Ground-state energy of soft matter in 5 dimensions with the dome-shaped repulsion max(0, 1 − (r/1.5)²)²

Identical classical particles lie in 5 dimensions at mean density 1, with the pair energy v(r) = max(0, 1 − (r/1.5)²)². They may coincide. Bound e₀, the infimum of the energy per particle e over all periodic configurations, with any cell and any number of particles in it.

Bounds are rounded outwards (lower ones down, upper ones up) after allowing for numerical error, which can move even a round value. Unless stated otherwise, gaps come from the printed bounds, and shares of the gap are rounded so that they add up.

Poisson summation gives, for any smooth and rapidly falling radial h,
e = [ĥ(0) − h(0)]/2 + ½ Σ n (v − h)(r) + ½ Σ m ĥ(k),
where n is the mean number of partners at distance r, m ≥ 0 is the Bragg intensity at |k| > 0 (1 for each reciprocal vector of a lattice), and transforms use exp(−2πik·x). The first term is Cohn and Kumar's bound if h ≤ v and ĥ ≥ 0. Numerically v̂(0) = 5.076, and v̂ dips to −0.060 at k = 1.00, so h = v isn't allowed. The D₅* crystal has its first Bragg shell at 1.231, and putting that at the dip would take (1.231/1.00)⁵ = 2.8 particles per site.

The best trial crystal from a wider scan, and four of its rivals, with each pair on a site costing v(0) = 1. Both v and e use the unrounded r, and e covers all shells, with the tail bounded.
crystal | per site | first three r (n) on other sites | v(r) | e, at most
D₅ | 2 | 1.414 (80), 2 (180), 2.449 (480) | 0.0123, 0, 0 | 0.994
D₅ | 3 | 1.534 (120), 2.169 (270), 2.656 (720) | 0, 0, 0 | 1.001
A₅⁺³ | 3 | 1.498 (90), 1.835 (90), 2.368 (396) | 7.33×10⁻⁶, 0, 0 | 1.001
D₅* | 2 | 1.32 (20), 1.475 (64), 1.866 (80) | 0.0512, 0.00107, 0 | 1.046
A₅ | 3 | 1.473 (90), 2.083 (270), 2.551 (420) | 0.00130, 0, 0 | 1.059
Thick alternating slabs of two crystals do better: D₅ with 3 per site (volume 0.84 per particle, e ≤ 1.038) and D₅ with 2 per site (volume 1.18 per particle, e ≤ 0.602). The lever rule gives them 9/17 and 8/17 of the particles, so e₀ ≤ 0.833.

A certificate of degree 3. With x = 0.6πr² and y = πk²/0.6, the transform takes x, x², x³ times e⁻ˣ to 2.5 − y, 8.75 − 7y + y², 39.375 − 47.25y + 13.5y² − y³ times 0.6^(−5/2) e⁻ʸ. So
h = (0.997 + 0.0516x − 0.0277x² − 0.00993x³) e⁻ˣ has
ĥ = 0.6^(−5/2) (0.49263125 + 0.6114925y − 0.161755y² + 0.00993y³) e⁻ʸ.
Interval arithmetic proves h ≤ v and ĥ ≥ 0. It's nearly tight at r = 0 (v = 1.000, h = 0.9970), r = 1.48 (v = 0.0007017, h = 0.0006269) and k = 1.28 (ĥ = 7.0×10⁻⁵). With ĥ(0) = 1.7666 it gives e₀ ≥ 0.38.

Higher degrees, verified in the same way, with the best of five widths. Gaps are relative to the upper bound. The shells (uncertified) are the first with a weight over 0.001 in the relaxed optimum, the cheapest n, m ≥ 0 that obey Poisson's formula to that degree. No configuration need have them.
degree | x/πr² | r (n) | k (m) | lower bound | gap | seconds (for that width)
3 | 0.6 | 0 (0.71), 1.481 (124) | 1.279 (177) | 0.396 | 52% | 0.03
7 | 0.6 | 0 (1.14), 1.479 (110), 2.333 (675) | 1.093 (52.4), 1.879 (1735) | 0.611 | 27% | 0.04
15 | 1 | 0 (1.22), 1.479 (108), 2.251 (453) | 1.076 (48.7), 1.636 (203) | 0.649 | 22% | 0.1
27 | 0.6 | 0 (1.22), 1.479 (108), 2.245 (439) | 1.076 (48.6), 1.633 (198) | 0.650 | 22% | 0.1
41 | 1.5 | 0 (1.22), 1.479 (108), 2.246 (438) | 1.075 (48.6), 1.632 (198) | 0.650 | 22% | 0.2
So 0.650 ≤ e₀ ≤ 0.833.

The gap, from unrounded values, shell by shell in the best trial state (within a slab, m is multiplied by its density):
crystal, per site | shell | n or m | share of gap
D₅, 3 | r = 0 | 2 | under 0.1%
D₅, 3 | r = 1.481 | 120 | 0.1%
D₅, 3 | k = 0.955 | 11.9 | 22.8%
D₅, 3 | k = 1.068 | 38.1 | 0.2%
D₅, 2 | r = 0 | 1 | under 0.1%
D₅, 2 | r = 1.462 | 80 | 4.3%
D₅, 2 | k = 0.967 | 8.47 | 10.8%
D₅, 2 | k = 1.082 | 27.1 | under 0.1%
The density difference between the slabs, which is intensity near k = 0, supplies 18.4%. Farther shells supply 43.4%.

The last h also proves e₀ ≥ 1.15ρ − 0.5 at every density ρ. If no two particles are closer than r₀, h ≤ v is only needed beyond it, and degree 41 gives e ≥ 0.677 for r₀ = 0.2, e ≥ 0.715 for r₀ = 0.3 and e ≥ 0.855 for r₀ = 0.5. So no configuration that keeps all particles 0.5 apart can reach e₀.